How much frustration a ferromagnet on the frustrated bilayer triangular lattice survives, J = (−1, J₂, −0.25)

Spins 1/2 sit on the infinite frustrated bilayer triangular lattice. Its 2D cell has two sites (A1, A2), and A1(1,0) is A1 shifted by (1,0) cells. Each cell's 13 bonds form three symmetry classes:
class 1, J₁ = −1: A1–A1(1,0), A1–A1(0,1), A1–A1(1,−1), A2–A2(1,0), A2–A2(0,1), A2–A2(1,−1) (in a layer, making separate nets)
class 2, J₂ > 0: A1–A2 (rungs, making dimers)
class 3, J₃ = −0.25: A1–A2(1,0), A1–A2(−1,0), A1–A2(0,1), A1–A2(0,−1), A1–A2(1,−1), A1–A2(−1,1) (diagonals between the layers, making a connected net)
H = Σ J Sᵢ·Sⱼ counts each bond once, with ħ = 1. Bound J₂*, the largest J₂ at which the fully polarized state is a ground state.

Bounds are rounded outwards (lower ones down, upper ones up). Gaps and percentages come from the printed bounds.

Let p₁, p₂, p₃ average the singlet projector Π = 1/4 − S·S by class. A cell's energy exceeds the polarized state's by 6p₁ − J₂p₂ + 1.5 p₃. Three spins obey aΠ₁₂ + bΠ₂₃ ≥ Π₁₃/(1/a + 1/b) for a, b > 0, like conductances in series. The path A1–A2(1,0)–A2 spans a class-2 bond. Sharing each ferromagnetic coupling among that path's symmetry copies gives 6 to its one class-1 bond and 3/2 to its one class-3 bond. So J₂* ≥ 1/(1/6 + 2/3) = 6/5.

To test a magnon, tilt the spins by small angles proportional to u = 0, 1 on A1, A2 in every cell. A bond's Π is then proportional to (Δu)², and by class Σ(Δu)² is 0, 1 and 6 × 1² = 6. So J₂* ≤ (0.25 × 6)/1 = 3/2 = 1.5.

Each of these optimized states lies below the polarized one for J₂ over its entry, by interval arithmetic.
state | J₂* ≤
two unentangled spins, repeated by (1,0) (0,1), with p₂ = 0.50 | 1.501
one 16-site cluster, repeated by (3,−2) (1,2), with p₂ = 0.71 | 1.325
one 16-site cluster joined by four 4-site gates, repeated by (3,−2) (1,2), with p₂ = 0.71 | 1.325
A search for compact bound states of two, three or four magnons found none that beats one magnon.

Spread the coefficients of 6p₁ − J₂p₂ + 1.5 p₃ over a cluster to make an operator W, perhaps with added terms whose weights cancel over equivalent places. If W ≥ 0, then summing its symmetry copies shows that no state lies below the polarized one, so J₂* ≥ J₂. Here are six of 50 clusters tried with tuned weights, each the best trade-off of bound and simplicity in its size range, except V, picked as a weaker contrast:
I, A1 with four of its 13 neighbours: A1, A1(−1,0), A2, A1(0,−1), A1(−1,1)
II, a tetrahedron with four of its 20 neighbours: A1, A2, A2(1,0), A2(0,1), A1(1,0), A1(0,1), A2(−1,0), A2(0,−1)
III, a 5-site simplex with six of its 19 neighbours: A1, A2, A1(1,0), A2(1,0), A2(0,1), A1(0,1), A2(1,−1), A2(1,1), A2(−1,1), A2(0,2), A2(−1,2)
IV, a triangle with ten of its 17 neighbours: A1, A2, A2(1,0), A1(1,0), A2(−1,0), A2(0,1), A2(1,−1), A1(0,1), A1(1,−1), A2(0,−1), A2(−1,1), A2(1,1), A2(2,−1)
V, A1 with twelve of its 13 neighbours: A1, A1(1,0), A1(−1,0), A1(0,1), A1(0,−1), A1(1,−1), A1(−1,1), A2(1,0), A2(−1,0), A2(0,1), A2(0,−1), A2(1,−1), A2(−1,1)
VI, a class-1 bond with twelve of its 18 neighbours: A1, A1(1,0), A2, A2(1,0), A1(0,1), A1(1,−1), A2(0,1), A2(1,−1), A1(−1,0), A1(2,0), A1(0,−1), A1(1,1), A1(−1,1), A1(2,−1)
The table has the best J₂ at which a search by Newton's method certified each, to 0.001, with the number of free weights in brackets.
cluster | sites | equal weights | tuned weights | added pair terms | added four-site terms | gap relative to 1.325 | seconds
I | 5 | 1.058 | 1.234 (3) | none free | 1.236 (4) | 6.7% | 0.1
II | 8 | 1.214 | 1.262 (9) | none free | 1.262 (42) | 4.8% | 0.6
III | 11 | 1.189 | 1.274 (16) | 1.278 (23) | not run | 3.5% | 7
IV | 13 | 1.224 | 1.280 (23) | 1.282 (38) | not run | 3.2% | 47
V | 13 | 1.257 | 1.272 (3) | 1.272 (5) | not run | 4.0% | 2
VI | 14 | 1.200 | 1.282 (13) | 1.284 (23) | not run | 3.1% | 36

At J₂ = 1.28, number the sites of VI from 1 to 14 and share out these weights evenly:
Π, class 1, total 6: 0.43 over 1–2; 0.99 over 1–5, 1–6, 2–5, 2–6; 0.22 over 1–9, 2–10; 0.28 over 1–11, 1–13, 2–12, 2–14; 1.12 over 3–4; 3.08 over 3–7, 3–8, 4–7, 4–8; −0.02 over 5–12, 5–13, 6–11, 6–14; −0.1 over 9–11, 9–13, 10–12, 10–14
Π, class 2, total −1.28: −0.87 over 1–3, 2–4; −0.41 over 5–7, 6–8
Π, class 3, total 1.5: 0.43 over 1–4, 2–3; 0.55 over 1–7, 1–8, 2–7, 2–8; 0.56 over 3–5, 3–6, 4–5, 4–6; 0 over 3–9, 4–10; −0.02 over 3–11, 3–13, 4–12, 4–14; −0.02 over 7–12, 7–13, 8–11, 8–14
Interval Cholesky factorization proves W ≥ 0.0016 outside the polarized multiplet, where it vanishes, so J₂* ≥ 1.28. The table's 1.282 comes from a separate certificate at that J₂, with the weights tuned to seven decimals.

The best lower bound is the table's entry for VI with added pair terms, whose certificate isn't printed. So 1.284 ≤ J₂* ≤ 1.325. Cluster VI closes 67% of the distance from 1.2 to 1.325. The softest single magnon found would put the threshold at 1.500, which the state of one 16-site cluster proves too high by at least 0.175.